A correlation in the four-state Potts ferromagnet on the edge-decorated honeycomb lattice

The infinite edge-decorated honeycomb lattice has sites A to E in each cell (x,y). The bonds are A–B, A–C, A–E(0,−1), B–D(−1,0), C–D, D–E and their translates, where a bare letter means cell 0. Each site has one of the colours a, b, c, d, and δᵢⱼ is 1 for equal colours and 0 otherwise. The Boltzmann weight has a factor 3^δᵢⱼ for each bond. Bound ⟨δᵢⱼ⟩ on sites A and B, averaged over the lattice's symmetries, in any periodic Gibbs state.

Bounds are rounded outwards (lower ones down, upper ones up), and the gaps between them come from the printed numbers.

Averaging over lattice symmetries and permuting the colours keeps a state Gibbs. In a Gibbs state any finite set of free sites has Boltzmann probabilities given its boundary (the Dobrushin–Lanford–Ruelle equations), but the boundary's distribution is unknown. So any quantity's average lies between its least and greatest conditional mean, and terms that average to zero by symmetry may be added to it first. The tables give these conditional means, with one boundary state for each distinct row of means, and in each ⟨X⟩ is the wanted average.

Let site 0 = B be free, with the boundary 1 = A, 2 = D(−1,0). Take X = (δ₀₁ + δ₀₂)/2.
boundary | odds a:b:c:d | X
aa | 9:1:1:1 | 3/4
ab | 3:3:1:1 | 3/8
X is least at ab, so ⟨X⟩ ≥ 3/8. X is greatest at aa, so ⟨X⟩ ≤ 3/4.

Let sites 0 = A and 1 = B be free, with the boundary 2 = C, 3 = E(0,−1), 4 = D(−1,0). Take X = δ₀₁ and Y = (δ₀₂ + δ₀₃ + δ₁₄)/3. By symmetry ⟨X⟩ = ⟨Y⟩.
boundary | X | Y | X − (1/10)(X − Y) | X + (2/3)(X − Y)
aaa | 15/22 | 17/22 | 0.691 | 0.621
aab | 21/50 | 31/50 | 0.440 | 0.287
aba | 21/38 | 17/38 | 0.542 | 71/114
abc | 15/34 | 13/34 | 37/85 | 0.480
X − (1/10)(X − Y) is least at abc, so ⟨X⟩ ≥ 37/85. X + (2/3)(X − Y) is greatest at aba, so ⟨X⟩ ≤ 71/114.

Let sites 0 = A, 1 = B and 2 = C be free, with the boundary 3 = E(0,−1), 4 = D(−1,0), 5 = D. Take X = (δ₀₁ + δ₀₂)/2 and Y = δ₀₃. By symmetry ⟨X⟩ = ⟨Y⟩.
boundary | X | Y | X + (4/5)(X − Y) | X + (16/15)(X − Y)
aaa | 33/52 | 9/13 | 0.588 | 0.573
aab | 33/64 | 9/16 | 0.478 | 0.466
abb | 57/116 | 12/29 | 0.553 | 333/580
abc | 51/112 | 3/7 | 267/560 | 0.484
X + (4/5)(X − Y) is least at abc, so ⟨X⟩ ≥ 267/560. X + (16/15)(X − Y) is greatest at abb, so ⟨X⟩ ≤ 333/580.

Using every such identity gives a linear program for the boundary states' probabilities. Each row below adds one set of free sites, which replaces any that it contains. Gaps are relative to |⟨δᵢⱼ⟩ − 1/4|, the distance from random states, which is 0.253 at the last row's midpoint.
region added | unknowns | ⟨δᵢⱼ⟩ ≥ | ⟨δᵢⱼ⟩ ≤ | gap | time
each single site | 5 | 0.375 | 0.750 | 148% | 0.02 s
A, B | 4 | 0.436 | 0.622 | 74% | 0.01 s
A, B, C | 4 | 0.477 | 0.574 | 38% | 0.01 s
D(−1,0), A, B | 13 | 0.477 | 0.574 | 38% | 0.02 s
E(0,−1), A, B, C | 12 | 0.477 | 0.574 | 38% | 0.02 s
C(−1,0), D(−1,0), A, B, C | 14 | 0.490 | 0.525 | 14% | 0.1 s
C(−1,0), D(−1,0), E(−1,0), A, B, C | 15 | 0.495 | 0.510 | 5.9% | 1 s
E(0,−1), C(−1,0), D(−1,0), E(−1,0), A, B, C | 9 | 0.495 | 0.510 | 5.9% | 0.9 s

In row 6, the range is [0.475, 0.568] from one region and its own symmetries alone, the same with identities between single sites and [0.490, 0.525] with those between pairs. With the weight 3^(δᵢⱼ) changed to w^(δᵢⱼ), row 6 gives [0.333, 0.334] at w = 3/2, [0.398, 0.404] at w = 2, [0.581, 0.733] at w = 5 and [0.633, 0.897] at w = 8.